The fourth electron miniband of a GaAs/AlGaAs superlattice with seven layers in 31.7 nm

At zero in-plane momentum, an electron's envelope u(z) has H = −(d/dz) p (d/dz) + V, with p = (38.1/m) meV nm² for a relative mass m. These model layers repeat without end:

layer | material | d (nm) | V (meV) | m
1 | Al0.4Ga0.6As | 1.2 | 330 | 0.1
2 | GaAs | 8 | 0 | 0.067
3 | Al0.4Ga0.6As | 2 | 330 | 0.1
4 | GaAs | 7 | 0 | 0.067
5 | Al0.4Ga0.6As | 2.5 | 330 | 0.1
6 | GaAs | 8 | 0 | 0.067
7 | Al0.1Ga0.9As | 3 | 85 | 0.075

Enclose miniband 4 for all Bloch vectors, in meV.

All bounds are rounded outwards (lower ones down, upper ones up). Widths, gaps and percentages come from the printed bounds.

A free (Neumann) cut lets u jump, so it can only lower the levels. A hard (Dirichlet) one forces u = 0, and can only raise them. Neither leaves any dependence on the Bloch vector. Cutting all seven interfaces leaves boxes with levels V + p(jπ/d)², from j = 0 if free and j = 1 if hard. Here p ≈ 381, 569, 381, 569, 381, 569, 508 and pπ²/d² ≈ 2611, 87.7, 940, 115, 602, 87.7, 557. Rounded outwards, the free levels start 0, 0, 0, 85, 87 and the hard ones 88, 88, 115, 351, 351.

Cutting through the middles of layers 1, 3 and 5 leaves three wells.

between layers | lowest free levels ≥ | lowest hard levels ≤
1 and 3 | 32.8, 143.0 | 56.5, 228.0
3 and 5 | 45.4, 183.0 | 62.7, 254.5
5 and 1 | 33.9, 123.4, 236.3 | 39.9, 154.2, 322.7

Sorted, these put miniband 4 in [123.4, 154.2] and miniband 5 above 143.0, which doesn't separate them.

Each level is certified by a count. A layer's solution with end values u and w gives ⟨H − E⟩ = a(u² + w²) − 2buw, where q = √(|E − V|/p), a = pq cot qd and b = pq/sin qd (hyperbolic if E < V). Adding these forms gives an exact Schur complement, a cyclic matrix in which neighbouring interfaces couple by −b (the last by +b if u is antiperiodic). So the levels below E number Σ ⌊qd/π⌋, over layers with E > V, plus that matrix's negative pivots (Wittrick–Williams).

By Floquet theory the bottom of miniband 4 is the fourth antiperiodic level. At E = 133, with p and q unrounded in the later columns:

layer | E − V | q | qd | a | b
1 | −197 | 0.7191 | 0.863 | 392.647 | 281.273
2 | 133 | 0.4836 | 3.869 | 308.956 | −413.624
3 | −197 | 0.7191 | 1.438 | 306.681 | 137.828
4 | 133 | 0.4836 | 3.385 | 1105.961 | −1139.641
5 | −197 | 0.7191 | 1.798 | 289.431 | 93.346
6 | 133 | 0.4836 | 3.869 | 308.956 | −413.624
7 | 48 | 0.3074 | 0.922 | 118.371 | 195.948

From the interface before layer 1, the diagonal is 511.018, 701.603, 615.637, 1412.642, 1395.392, 598.387, 427.327 and the corner entry 195.948. These rounded entries have pivots 511, 547, 303, 1350, 433, 578, 0.041, of the same signs as the exact ones, so the count is 3 + 0 = 3 and the bottom is above 133.

The top of miniband 4 is the fourth periodic level. At E = 135.4:

layer | E − V | q | qd | a | b
1 | −194.6 | 0.7147 | 0.858 | 391.772 | 281.679
2 | 135.4 | 0.4880 | 3.904 | 290.729 | −401.895
3 | −194.6 | 0.7147 | 1.429 | 305.419 | 138.341
4 | 135.4 | 0.4880 | 3.416 | 986.753 | −1025.026
5 | −194.6 | 0.7147 | 1.787 | 288.014 | 93.859
6 | 135.4 | 0.4880 | 3.904 | 290.729 | −401.895
7 | 50.4 | 0.3150 | 0.945 | 115.653 | 197.431

From the interface before layer 1, the diagonal is 507.425, 682.501, 596.148, 1292.172, 1274.767, 578.743, 406.382 and the corner entry −197.431. These rounded entries have pivots 507, 526, 289, 1226, 418, 558, −0.39, of the same signs as the exact ones, so the count is 3 + 1 = 4 and the top is below 135.4.

Bisecting on the same count gives the levels for each choice of cut:

cut at | bottom ≥ | top ≤ | excess over the last row's width | time
every interface | 85 | 351 | 1.1×10⁴% | –
every barrier | 123.4 | 154.2 | 1205% | 0.6 s
middle of layer 1 only | 128.6 | 145.5 | 616% | 0.1 s on average
middle of layer 2 only | 57 | 169 | 4646% | –
middle of layer 3 only | 132.28 | 135.80 | 49% | –
middle of layer 4 only | 56 | 169 | 4688% | –
middle of layer 5 only | 129.0 | 139.9 | 362% | –
middle of layer 6 only | 56 | 168 | 4646% | –
middle of layer 7 only | 123.3 | 170.5 | 1900% | –
no cut | 133.00 | 135.36 | – | 0.1 s

The free cut in layer 1 loses about 4.4 at the bottom. Adding γu² just after it and subtracting γu² just before it changes nothing in the uncut crystal, but makes the bound 131.46 at γ = −51, 133.00 at γ = −100 and 113.54 at γ = −200 meV nm. These γ are chosen from the uncut crystal's edge state, as about half, once and twice its p(du/dz)/u ≈ −101 there.

With no cut, the bottom is also at most 133.01 and the top at least 135.35, so the width lies in [2.34, 2.36]. Miniband 3 ends in [55.96, 55.97], so the gap below lies in [77.03, 77.05]. Miniband 5 starts in [170.55, 170.56], so the gap above lies in [35.19, 35.21].